How small can Lr²⁺ be?

The lawrencium ion Lr²⁺ has 101 electrons and a fixed nucleus, with H = Σᵢ(−½∇ᵢ² − 103/rᵢ) + W (continuum, nonrelativistic, atomic units), where W sums 1/rᵢⱼ over 5050 pairs. What do bounds on energies prove about ⟨Σrᵢ⟩, ⟨Σrᵢ²⟩ and ⟨Σ1/rᵢ²⟩ in an exact ground state, of energy E?

Bounds are rounded outwards (lower ones down, upper ones up), as are the two percentages that pin ⟨Σ1/rᵢ²⟩. The gap and percentages come from the printed numbers.

The Hartree–Fock determinant [Rn] 5f¹⁴ 6d ²D gives E ≤ −33557. So for an observable A and any number t, a lower bound L on H + tA gives, in the ground state, t⟨A⟩ ≥ L − E ≥ L + 33557. Smearing the 101 electrons to Gaussians of width s lowers their repulsion, and their difference from a screening charge (charges q shaped like exp(−r²/a²)) has a positive Coulomb energy. Dropping that square gives Onsager's inequality W ≥ Σᵢu(rᵢ) − D, with u(r) = maxₛ[Σq erf(r/√(a² + s²))/r − 1/(√(2π)s)] and D = ΣΣqq′/√(π(a² + a′²)). That leaves independent electrons, whose lowest levels we add up. At t = 0, (q, a) = (3.6, 0.02), (15.7, 0.075), (38.4, 0.23), (41.1, 0.73) gives D ≤ 12907.34 (the unrounded sum of self-energies near 259, 1311, 2558, 923 and cross terms near 822, 676, 229, 2812, 992, 2327). At a few radii, with one term for each Gaussian and the smeared electron's self-energy last, adding the terms as rounded:

r | best s | u(r) | screened charge 103 − ru
0.01 | 0.011 | 167 + 232 + 188 + 64 − 36 = 615 | 96.9
0.03 | 0.016 | 108 + 220 + 187 + 63 − 25 = 553 | 86.4
0.1 | 0.034 | 36.0 + 143.5 + 175.5 + 63.1 − 11.7 = 406.4 | 62.4
0.3 | 0.081 | 12.0 + 52.3 + 117.5 + 59.8 − 4.9 = 236.7 | 32.0
1 | 0.27 | 3.60 + 15.70 + 38.40 + 38.26 − 1.48 = 94.48 | 8.5
3 | 1.2 | 1.20 + 5.23 + 12.79 + 13.67 − 0.33 = 32.56 | 5.3

Lower bounds on the filled levels of −½∇² − 103/r + u are 1s² −4704.33, 2s² −841.51, 2p⁶ −819.58, 3s² −222.93, 3p⁶ −211.36, 3d¹⁰ −189.10, 4s² −60.80, 4p⁶ −55.14, 4d¹⁰ −44.37, 4f¹⁴ −29.32, 5s² −14.60, 5p⁶ −12.20, 5d¹⁰ −7.85, 6s² −3.17, 5f¹⁴ −2.52, 6p⁶ −2.52, 6d −1.57, so E ≥ −21160.01 − 12907.34 ≥ −34068. That gap, 511 or 1.5% of the upper bound's size, gets divided by t, so t can't be small, while a large t distorts the atom.

The virial theorem puts the kinetic energy at T ≤ 34068. Hardy's inequality gives ⟨Σ1/rᵢ²⟩ ≤ 8T ≤ 272544. Filling oscillator shells, 2 × 1.5 + 6 × 2.5 + 12 × 3.5 + 20 × 4.5 + 30 × 5.5 + 31 × 6.5 = 516.5, gives ⟨Σrᵢ²⟩ ≥ 516.5²/2T ≥ 3.9. Filling hydrogenic ones gives ⟨Σ1/rᵢ⟩ ≤ 2√((2/2 + 8/8 + 18/18 + 32/32 + 41/50)T) ≤ 811, so ⟨Σrᵢ⟩ ≥ 101²/811 ≥ 12.5. Adding tA to the one-electron potential, and refitting the screening, gives, around the best t:

A | t | L | ⟨A⟩
Σ1/rᵢ² | −0.02 | −35315 | ≤ 87900
Σ1/rᵢ² | −0.05 | −37747 | ≤ 83800
Σ1/rᵢ² | −0.1 | −45690 | ≤ 121330
Σ1/rᵢ² | 0.03 | −32542 | ≥ 33833
Σ1/rᵢ² | 0.07 | −30930 | ≥ 37528
Σ1/rᵢ² | 0.15 | −28545 | ≥ 33413
Σrᵢ | 50 | −32062 | ≥ 29.9
Σrᵢ | 100 | −30386 | ≥ 31.7
Σrᵢ | 200 | −27366 | ≥ 30.9
Σrᵢ² | 50 | −32926 | ≥ 12.6
Σrᵢ² | 100 | −32148 | ≥ 14.0
Σrᵢ² | 200 | −30868 | ≥ 13.4

With the term 100r², (q, a) = (2.4, 0.016), (8.9, 0.052), (24.9, 0.14), (64.7, 0.39) gives D ≤ 15883.46 and, per electron, the lower bounds 1s² −4654.58, 2s² −795.49, 2p⁶ −773.16, 3s² −179.16, 3p⁶ −167.46, 3d¹⁰ −144.97, 4s² −18.16, 4p⁶ −12.50, 4d¹⁰ −1.74, 4f¹⁴ 13.28, 5s² 38.07, 5p⁶ 40.88, 5d¹⁰ 46.02, 5f¹⁴ 52.43, 5g⁹ 57.22, so H + tA ≥ −16264.06 − 15883.46 ≥ −32148. Hence ⟨Σrᵢ²⟩ ≥ (−32148 + 33557)/100 ≥ 14.0. Compared with t = 0, this filling has 9 more in 5g, with 2 fewer in 6s, 6 fewer in 6p and 1 fewer in 6d.

With the term 100r, (q, a) = (2.4, 0.016), (9.9, 0.054), (27.1, 0.15), (61.4, 0.4) gives D ≤ 15952.11 and, per electron, the lower bounds 1s² −4650.02, 2s² −786.83, 2p⁶ −765.22, 3s² −165.12, 3p⁶ −153.93, 3d¹⁰ −132.50, 4s² 2.08, 4p⁶ 7.58, 4d¹⁰ 18.00, 4f¹⁴ 32.33, 5s² 59.99, 5p⁶ 62.71, 5d¹⁰ 67.70, 5f¹⁴ 74.04, 5g⁹ 79.86, so H + tA ≥ −14433.04 − 15952.11 ≥ −30386. Hence ⟨Σrᵢ⟩ ≥ (−30386 + 33557)/100 ≥ 31.7.

The term −0.05/r² lowers the effective l of s states to √(¼ − 0.1) − ½ = −0.11. Then (q, a) = (3.4, 0.017), (14.9, 0.069), (38.7, 0.22), (41.9, 0.72) gives D ≤ 13170.27 and, per electron, the lower bounds 1s² −6104.45, 2s² −982.04, 2p⁶ −851.49, 3s² −254.33, 3p⁶ −217.59, 3d¹⁰ −190.90, 4s² −69.35, 4p⁶ −56.56, 4d¹⁰ −44.51, 4f¹⁴ −28.92, 5s² −16.94, 5p⁶ −12.48, 5d¹⁰ −7.78, 6s² −3.51, 6p⁶ −2.51, 5f¹⁴ −2.36, 6d −1.53, so H + tA ≥ −24576.37 − 13170.27 ≥ −37747. Hence ⟨Σ1/rᵢ²⟩ ≤ (−37747 + 33557)/(−0.05) ≤ 83800.

For comparison, per electron in the determinant's (not canonical) orbitals:

subshell | ⟨1/r²⟩ | ⟨r⟩ | ⟨r²⟩
1s | 21026 | 0.0147 | 0.000287
2s | 2407 | 0.0611 | 0.00437
2p | 805 | 0.0515 | 0.00320
3s | 576 | 0.151 | 0.0258
3p | 193 | 0.143 | 0.0234
3d | 114 | 0.123 | 0.0175
4s | 165 | 0.315 | 0.111
4p | 55.1 | 0.313 | 0.111
4d | 31.5 | 0.305 | 0.107
4f | 20.1 | 0.285 | 0.0938
5s | 45.5 | 0.632 | 0.446
5p | 14.9 | 0.653 | 0.478
5d | 7.66 | 0.710 | 0.572
5f | 3.42 | 0.910 | 0.984
6s | 7.70 | 1.46 | 2.39
6p | 2.27 | 1.63 | 2.99
6d | 0.676 | 2.38 | 6.54
sum over all 101 | 56738 | 52.5 | 56.2

So ⟨Σ1/rᵢ²⟩, of which 1s supplies 74%, is pinned between 66% and 148% of the determinant's value. The bound on ⟨Σrᵢ⟩ reaches 60% (from T alone, 24%), and that on ⟨Σrᵢ²⟩, of which 6p supplies 32%, reaches 25% (from T alone, 6.9%). Neither gets an upper bound, since for t < 0 the energy is unbounded below.